Zero-point isotope shift between ²⁴Mg¹²⁷I and ²⁶Mg¹²⁷I

The ²Σ⁺ state of ²⁴Mg¹²⁷I, not rotating and with electron spin ignored, is modelled in cm⁻¹ on the whole line by

H = −1.20338 d²/dx² + V, V = 18430y² − 500y³ + 400y⁴ − 400y⁵, y = 1 − e⁻ˣ < 1.

Here x = 1.2(r − 2.608) for a bond length r in Å, and the reduced mass 20.1724 u gives the kinetic coefficient K = 1.20338. V was fitted to B3LYP/def2-TZVPP energies from 2.34 to 3.02 Å (rms error 0.4 cm⁻¹ about its unrounded minimum) and made to keep a single well outside that range; the rounded numbers define H.

For ²⁶Mg¹²⁷I (reduced mass 21.5669 u) V is the same and K = 1.12557. With E(K) the lowest eigenvalue, bound Δ = E(1.20338) − E(1.12557), and the rms spread of r in ²⁴Mg¹²⁷I. All claims are about this model, not about experiment.

Bounds, including derived ones and any figure marked "at least", are rounded outwards (lower ones down, upper ones up). Percentages of Δ come from the printed bounds, and ⟨V⟩ is the printed upper bound less the kinetic energy.

Sturm's theorem gives V ≥ 17930y², a Morse curve, so at each K used below

E(K) ≥ √(17930K) − K/4.

This is 146.58 for ²⁴Mg¹²⁷I and 141.78 for ²⁶Mg¹²⁷I. The state exp(−px − be⁻ˣ) has kinetic energy Kp/2. For ²⁴Mg¹²⁷I, p = 123.28 and b = 123.8 give 74.176343 and ⟨V⟩ ≈ 74.457580, so E ≤ 148.633923, with energy variance 0.1123. For ²⁶Mg¹²⁷I, p = 127.48 and b = 128 give 71.743832 and ⟨V⟩ ≈ 72.013708, so E ≤ 143.757540, with energy variance 0.1015. From V ≥ 17900y², the next levels are at least 437.5 and 423.2. Temple's inequality subtracts 0.1123/288.87 and 0.1015/279.44, leaving the lower bounds 148.633534 and 143.757176.

Subtracting gives 2.8 ≤ Δ ≤ 6.9 with the Morse bound. But H is linear in K, so E(K) is concave, and the slope Δ/0.07781 lies between those of chords reaching a distance h further out on either side, to fictitious masses. Errors in E are then multiplied by 0.07781/h, while curvature costs more as h grows. With h = 0.6, the Morse formula gives E(1.80338) ≥ 179.36 and E(0.52557) ≥ 96.94, so

(179.36 − 148.633923)/0.6 ≤ Δ/0.07781 ≤ (143.75754 − 96.94)/0.6, or 3.9 ≤ Δ ≤ 6.1.

The table repeats this with three grades of bound on E, each also calculated at the fictitious masses. The last multiplies the trial state by a sextic in y (5 ms per mass), which gives [148.6337997, 148.6337998] and [143.7574255, 143.7574256] for the two real ones.

Δ from | Morse | Temple | Temple, 7 functions
subtraction | [2.8, 6.9] | [4.87599, 4.87675] | [4.8763741, 4.8763743]
h = 0.6 | [3.9, 6.1] | [4.3, 5.9] | [4.3, 5.9]
h = 0.2 | [3.7, 6.0] | [4.61, 5.21] | [4.61, 5.21]
h = 0.05 | [1.4, 8.1] | [4.74, 5.02] | [4.74, 5.02]
h = 0.01 | [−12, 21] | [4.78, 4.98] | [4.78, 4.98]
h = 0.002 | [−75, 82] | [4.77, 4.98] | [4.79, 4.97]

With the Morse bound, chords at h = 0.6 narrow the width from 84% of Δ to 45%. With Temple's, subtraction (0.016% of Δ) beats the best chords (4.1%, at h = 0.01). With 7 functions, subtraction (4.1×10⁻⁶% of Δ) beats the best chords (3.7%, at h = 0.002). The table's best ends give 4.8763741 ≤ Δ ≤ 4.8763743 cm⁻¹. The harmonic rule √18430·(√1.20338 − √1.12557) = 4.895123 is too high by at least 0.018; less the Morse term 0.07781/4 it is 4.875671, too low by at least 0.00070.

The slope dE/dK is ⟨−d²/dx²⟩. Chords to K = 1.20338 ± 0.001, with 11 functions, put it between 61.623 and 61.65, so Heisenberg's inequality gives Var x ≥ 1/(4·61.65). In the other direction, the sum rule Σₙ(Eₙ − E₀)|x₀ₙ|² = 1.20338 gives Var x ≤ 1.20338/(E₁ − E₀). From V ≥ 17900y², E₂ ≥ 726, and Lehmann's method with 10 functions proves E₁ − E₀ ≥ 295.416. Dividing by the scale 1.2 Å⁻¹, the rms spread of r in ²⁴Mg¹²⁷I lies in [5.306, 5.319] pm. A grid solution has 5.313 pm, with 0.43% of the sum rule beyond n = 1 (both uncertified). The harmonic value 5.29692 pm is too low by at least 0.0090 pm.

Gaps and ratios use the printed bounds unless stated. Intermediate decimals and uncertified values are each rounded from full precision.